Delsarte–Yudin and Cohn–Woo three-point bounds for 9 axes on ℝP² with the Riesz repulsion 1/r⁴

N = 9 undirected axes in ℝ³ act as classical particles. Two at an angle θ have the distance r = sin θ. The energy E sums 1/r⁴ over all 36 pairs, and E₀ is its minimum.

Bounds are rounded outwards (lower ones down, upper ones up) after allowing for numerical error, which can move even a round value. The percentages that pairs and triples leave or close come from the printed bounds.

With t = cos²θ, a pair has f(t) = 1/(1 − t)². The zonal polynomials of ℝP² are P₁ = (3t − 1)/2, P₂ = (35t² − 30t + 3)/8, P₃ = (231t³ − 315t² + 105t − 5)/16, P₄ = (6435t⁴ − 12012t³ + 6930t² − 1260t + 35)/128, … By the addition theorem, each structure factor S_k = 1 + (2/9) Σ_pairs P_k(t) is a sum of squares. For h = Σ c_k P_k,
E = 40.5 c₀ − 4.5 h(1) + Σ_pairs (f − h) + 4.5 Σ_(k≥1) c_k S_k,
so E₀ ≥ 40.5 c₀ − 4.5 h(1) if h ≤ f and c₁, c₂, … ≥ 0.

Where should h touch f? The uniform moments are ⟨t^j⟩ = 1/3, 1/5, 1/7, … If S₁ to S_m vanished, a particle's 8 partners would have Σ t^j = 9⟨t^j⟩ − 1 = 2, 4/5, 2/7, … up to j = m. Rule m, the Gauss or Radau quadrature for these sums, puts w partners at each root t of a polynomial. As f's derivatives are nonnegative, its Hermite interpolant there is an h ≤ f. Each has c_k ≥ 0, and proves E₀ ≥ 4.5 Σ w f. The last column is the rule's own 1 + Σ w P_(m+1)(t), which no real configuration can make negative. All entries are calculated from the unrounded t and w.
m | polynomial | t (w) | f(t) | lower bound | S_(m+1)
1 | 4t − 1 | 1/4 (8) | 1.778 | 63.9 | −1.3
2 | t(5t − 2) | 0 (3), 2/5 (5) | 1.000, 2.778 | 75.99 | 0.49
At m = 3, 35t² − 10t − 1 has a root outside (0, 1). Rule 2 has S₄ = 3.2, S₅ = −0.59, S₆ = 0.84, S₇ = 1.4, S₈ = 1.9. Imposing S_k ≥ 0 up to k = 14 gives 76.44.

For an explicit h of degree 2, round the nodes to 0, 0.4, 0.4 (doubled where h is tangent). Calculated unrounded and shown to 3 decimals, f's divided differences are
order 0: 1, 2.778, 2.778
order 1: 4.444, 9.259
order 2: 12.037
h = 1 + 4.444t + 12.037t(t − 0.4)
= 1 − 0.37t + 12.037t²
= 3.284 + 6.631 P₁ + 2.751 P₂.
Here f − h = t(t − 0.4)² f⁽³⁾(ξ)/6 ≥ 0, h(1) = 12.67 and E₀ ≥ 75.9.

Could real particles follow rule 2? Call its shells A, B. The polynomials ℓ_a = Σ ℓ_ak P_k that are 1 on shell a and 0 on the others are 0.1667 − 1.6667 P₁, 0.8333 + 1.6667 P₁. Sums of their products would be uniform averages, so a pair in shell c, at t, would carry 9 Σ ℓ_ak ℓ_bk P_k(t)/n_k − ℓ_a(1)δ_bc − ℓ_b(1)δ_ac triangles with the other sides a and b, where n_k = 1, 5 counts harmonics. The table uses the unrounded t and ℓ.
ab on c | Gram determinant (best signs) | count
AA on A | 1 | 0.75
AB on A | 0.6 | 1.25
BB on A | 0.2 | 3.75
AA on B | 0.6 | 0.75
AB on B | 0.2 | 2.25
BB on B | 0.306 | 1.75
The counts aren't all integers.

For three distinct particles x, y, z let u = x·y, v = x·z, p = y·z − uv and q = (1 − u²)(1 − v²). The zonal polynomials of the azimuths about x become Q₀ = 1, Q₁ = p, Q₂ = 2p² − q, Q₃ = 4p³ − 3pq, Q₄ = 8p⁴ − 8p²q + q², Q₅ = 16p⁵ − 20p³q + 5pq², … Averaged over triples, for i, j of the parity of k, M_k[i, j] = 7⟨u^i v^j Q_k⟩ + ⟨u^(i+j) (1 − u²)^k⟩ is positive semidefinite, by the same addition theorem, and the Gram determinant requires q ≥ p². A semidefinite program adds this up to total degree D, and interval arithmetic verifies its bound.
D | moments | nearest shells t (w) with w > 0.06, uncertified | lower bound | seconds
8 | 14 | 0.01 (3.2), 0.41 (4.8) | no gain | 0.4
12 | 33 | 0.01 (2.9), 0.15 (0.6), 0.42 (4.5) | 77.02 | 0.7
16 | 63 | 0.002 (2.1), 0.05 (1.1), 0.21 (0.3), 0.42 (4), 0.48 (0.5) | 77.629 | 1.2
20 | 107 | 0 (1.8), 0.04 (1.3), 0.15 (0.4), 0.4 (2.3), 0.45 (2.2) | 77.689 | 15
24 | 168 | …, 0.03 (1.1), 0.11 (0.6), 0.29 (0.4), 0.42 (3.9), 0.49 (0.4) | 77.747 | 40

The best of 1000 numerical descents has, numerically, the point group D3d, 3 kinds of site (3 + 3 + 3) and the Delaunay coordinations 5 (×6), 6 (×3). Its pairs lie at t = 0.0002 (×6), 0.001 (×3), 0.014 (×3), 0.164 (×3), 0.297 (×6), 0.422 (×6), 0.423 (×3), 0.473 (×3), 0.503 (×3), where f = 1.000, 1.001, 1.029, 1.431, 2.022, 2.998, 3.008, 3.596, 4.041 (at the unrounded t). Its verified energy gives 77.747 ≤ E₀ ≤ 78.440. Pairs alone leave 2.5% of the upper bound. Triples close 0% of that at D = 8, 29.0% at D = 12, 59.5% at D = 16, 62.5% at D = 20 and 65.4% at D = 24, leaving 0.88%.

At D = 16 the gain over pairs (uncertified) falls to under 1% without M₁, 23% without M₂, 1% without M₃, 50% without M₄ and 37% without M₅. It stays above 95% without any one of q ≥ p² and M₀. These tests don't cover the other constraints. At D = 24, S₁ to S₆ are 0.0057, 0.031, 0.62, 2.6, 0.24, 0.36 in the relaxed optimum and 0.016, 0.0046, 0.71, 2.6, 0.049, 0.95 in the trial. On the trial, the certificate's slack comes from M₅ (27%), M₄ (20%), M₁ (18%), penalized triangles (17%) and smaller terms (18%). No pair's slack can exceed the gap, so interval bounds on it show that a ground state has every r ≥ 0.43.